Moment hierarchy for the spin-1 Heisenberg model on a bond-depleted body-centred cubic lattice, J = (1, −0.8, 1)

Spins 1 sit on an infinite body-centred cubic lattice with 1/4 of its bonds removed. Its 3D cell has four sites (A, B1 to B3), and B1(−1,1,0) is B1 shifted by (−1,1,0) cells. Each cell's twelve bonds form three symmetry classes:
class 1, J₁ = 1: A–B1, A–B1(−1,1,0), A–B2, A–B2(1,0,1), A–B3(0,1,0), A–B3(0,0,1) (making separate nets)
class 2, J₂ = −0.8: B1–B2(1,0,0), B1–B3, B2–B3 (making chains)
class 3, J₃ = 1: B1–B1(1,0,0), B2–B2(1,0,0), B3–B3(1,0,0) (making chains)
H = Σ J Sᵢ·Sⱼ counts each bond once, with ħ = 1. Bound the ground-state energy per site, e.

Bounds and proved ranges are rounded outwards (lower ends down, upper ends up). Gaps and percentages come from the printed numbers.

Let c₁, c₂, c₃ be the means of ⟨S·S⟩ over each class. Then e = 1.5 c₁ − 0.6 c₂ + 0.75 c₃. Adding angular momenta shows −c₂ ≥ −1 on a bond, 2c₁ + 2c₃ ≥ −5 on a four-arm star (B1, A, B1(1,0,0), B1(−1,0,0), A(1,−1,0)) and 6c₁ ≥ −7 on a six-arm star (A, B1, B2, B3(0,1,0), B3(0,0,1), B1(−1,1,0), B2(1,0,1)). Multiplying by 0.6, 0.375 and 0.125 and summing gives e ≥ −3.3500.

Any state bounds e from above. These repeat a unit along the given cell vectors, perhaps with commuting or disjoint gates on top, so that interval arithmetic can evaluate them on the infinite lattice.
optimized unit | repeated by | e ≤
24 unentangled spins | (3,0,0) (1,−1,2) (0,1,0) | −1.9439
24 spins with 72 commuting gates exp(−iθSᶻSᶻ), one a bond, in local axes | (3,0,0) (1,−1,2) (0,1,0) | −2.1488
two 10-site and one 4-site cluster | (3,0,0) (1,−1,2) (0,1,0) | −2.0459
two 10-site and one 4-site cluster joined by six 3-site and three 2-site gates | (3,0,0) (1,−1,2) (0,1,0) | −2.1085

The matrix ⟨P†Q⟩ over any list of operators is positive semidefinite in every state. A ground state averaged over symmetries keeps its energy, so entries can be equated under translations and 6 point operations, and many vanish or coincide by spin symmetries and time reversal. Optimizing over the remaining entries, or moments, is a semidefinite program, whose dual certificate is verified in interval arithmetic. Lists are centred on A and B1, with 1 included, and reach is the sum of an operator's sites' distances from the centre, in bonds. For example, with A, B1, B2 as sites 0 to 2, the matrix's real part, summed over components, includes
P \ Q | S₀ | S₁ | S₂ | iS₀×S₁ | iS₀×S₂
S₀ | 2 | c₁ | c₁ | −c₁ | −c₁
S₁ | c₁ | 2 | ⟨S₁·S₂⟩ | c₁ | 0
S₂ | c₁ | ⟨S₁·S₂⟩ | 2 | 0 | c₁
iS₀×S₁ | −c₁ | c₁ | 0 | 4 − c₁ − ⟨(S₀·S₁)²⟩ | 2⟨S₁·S₂⟩ − Re⟨(S₀·S₁)(S₀·S₂)⟩
iS₀×S₂ | −c₁ | 0 | c₁ | 2⟨S₁·S₂⟩ − Re⟨(S₀·S₁)(S₀·S₂)⟩ | 4 − c₁ − ⟨(S₀·S₂)²⟩

rung | operators added (how many at each centre) | moments | e ≥ | relative gap to −2.1488 | uncertified c₁, c₂, c₃ | seconds
1 | Sᵢ to reach 1 (7+7) | 13 | −4.0323 | 88% | −1.39, 1.39, −1.48 | <0.1
2 | Sᵢ to reach 2 (28+26) | 72 | −4.0323 | 88% | −1.39, 1.39, −1.48 | <0.1
3 | Sᵢ·Sⱼ on bonds to reach 1 (6+6) | 88 | −4.0323 | 88% | −1.39, 1.39, −1.48 | <0.1
4 | Sᵢ×Sⱼ on bonds to reach 1 (6+6) | 88 | −2.5622 | 19% | −0.90, 0.69, −1.06 | <0.1
5 | rank-2 SᵢSⱼ on bonds to reach 1 (6+6) | 88 | −2.5622 | 19% | −0.90, 0.69, −1.06 | <0.1
6 | products of spins two steps apart to reach 2 (108+102) | 844 | −2.5088 | 17% | −0.90, 0.58, −1.09 | 0.5
7 | three-spin products to reach 2 (60+60) | 1043 | −2.4837 | 16% | −0.90, 0.54, −1.09 | 1
8 | Sᵢ to reach 3 (84+70); Sᵢ·Sⱼ on bonds to reach 3 (36+36); Sᵢ×Sⱼ on bonds to reach 3 (36+36); rank-2 SᵢSⱼ on bonds to reach 3 (36+36) | 3354 | −2.4005 | 12% | −0.86, 0.58, −1.02 | 12
Rank 2 is the symmetric traceless part of the tensor product, and pairs two steps apart get all three products. Three-spin products live on connected triples, as Sᵢ(Sⱼ·Sₖ) and Sᵢ·(Sⱼ×Sₖ). The levels of a bond require −c₂ ≥ −1, but rungs 1, 2 and 3 have −1.39, −1.39 and −1.39. Rung 4 has −0.69.

Starting from rung 7's −2.4837, each group of operators is either dropped or extended by one shell, and the extensions' gains were used to choose rung 8:
operators | e ≥ if dropped | next reach (how many) | moments | e ≥ if extended
Sᵢ | −2.5921 | 3 (84+70) | 2592 | −2.4224
Sᵢ·Sⱼ on bonds | −2.4967 | 3 (36+36) | 1587 | −2.4779
Sᵢ×Sⱼ on bonds | −2.5887 | 3 (36+36) | 2091 | −2.4324
rank-2 SᵢSⱼ on bonds | −2.4837 | 3 (36+36) | 2555 | −2.4837
products of spins two steps apart | −2.5532 | not run | – | –
three-spin products | −2.5088 | not run | – | –
Dropping Sᵢ costs most, 0.1084 or 32% of that rung's gap. Of the extensions that were run, that of Sᵢ gains most, 0.0613 or 18% of that rung's gap.

Rung 8 raises the −3.3500 worked out above to −2.4005, with a separate certificate that isn't printed. So −2.4005 ≤ e ≤ −2.1488, which is 0.2049 to 0.4566 below the unentangled state's −1.9439. Diagonalizing 12 sites with periods (2,−1,1) (1,0,−1) (0,1,0) gives an uncertified −1.7326, which the upper bound rules out for the infinite lattice. Minimizing and maximizing a mean under rung 7 and e ≤ −2.1488 bounds it too.
symmetry-averaged mean | rung 8, uncertified | best trial state | proved range
c₁ | −0.858 | −0.849 | −1.134 to −0.533
c₂ | 0.580 | 0.696 | −0.768 to 0.848
c₃ | −1.020 | −0.611 | −1.418 to −0.102
S·S on A–B1(−1,0,0) (2 steps) | 0.135 | not run | −0.575 to 0.939
S·S on A–B3 (2 steps) | −0.797 | not run | −1.365 to 0.922
S·S on A–A(1,0,0) (3 steps) | −0.667 | not run | ≥ −1.696
S·S on A–A(0,1,0) (3 steps) | 0.445 | not run | not run
S·S on A–B3(0,1,1) (4 steps) | −0.738 | not run | not run

At other values of J₂, rung 7 and a state with commuting gates, its repeating unit and angles chosen afresh for each row, give these bounds, beside the rung's uncertified means:
J₂ | e ≥ | e ≤ | relative gap | c₁ | c₂ | c₃ | S·S on A–B1(−1,0,0)
−1.4 | −2.7591 | −2.4671 | 12% | −0.89 | 0.66 | −0.97 | 0.05
−1.2 | −2.6622 | −2.3600 | 13% | −0.89 | 0.63 | −1.01 | 0.08
−1 | −2.5695 | −2.2538 | 14% | −0.89 | 0.60 | −1.04 | 0.13
−0.6 | −2.4152 | −2.1528 | 12% | −0.93 | 0.33 | −1.16 | 0.37
−0.4 | −2.4099 | −2.2592 | 6.7% | −1.04 | −0.33 | −1.26 | 0.73
0 | −2.6152 | −2.5070 | 4.3% | −1.12 | −0.87 | −1.24 | 0.91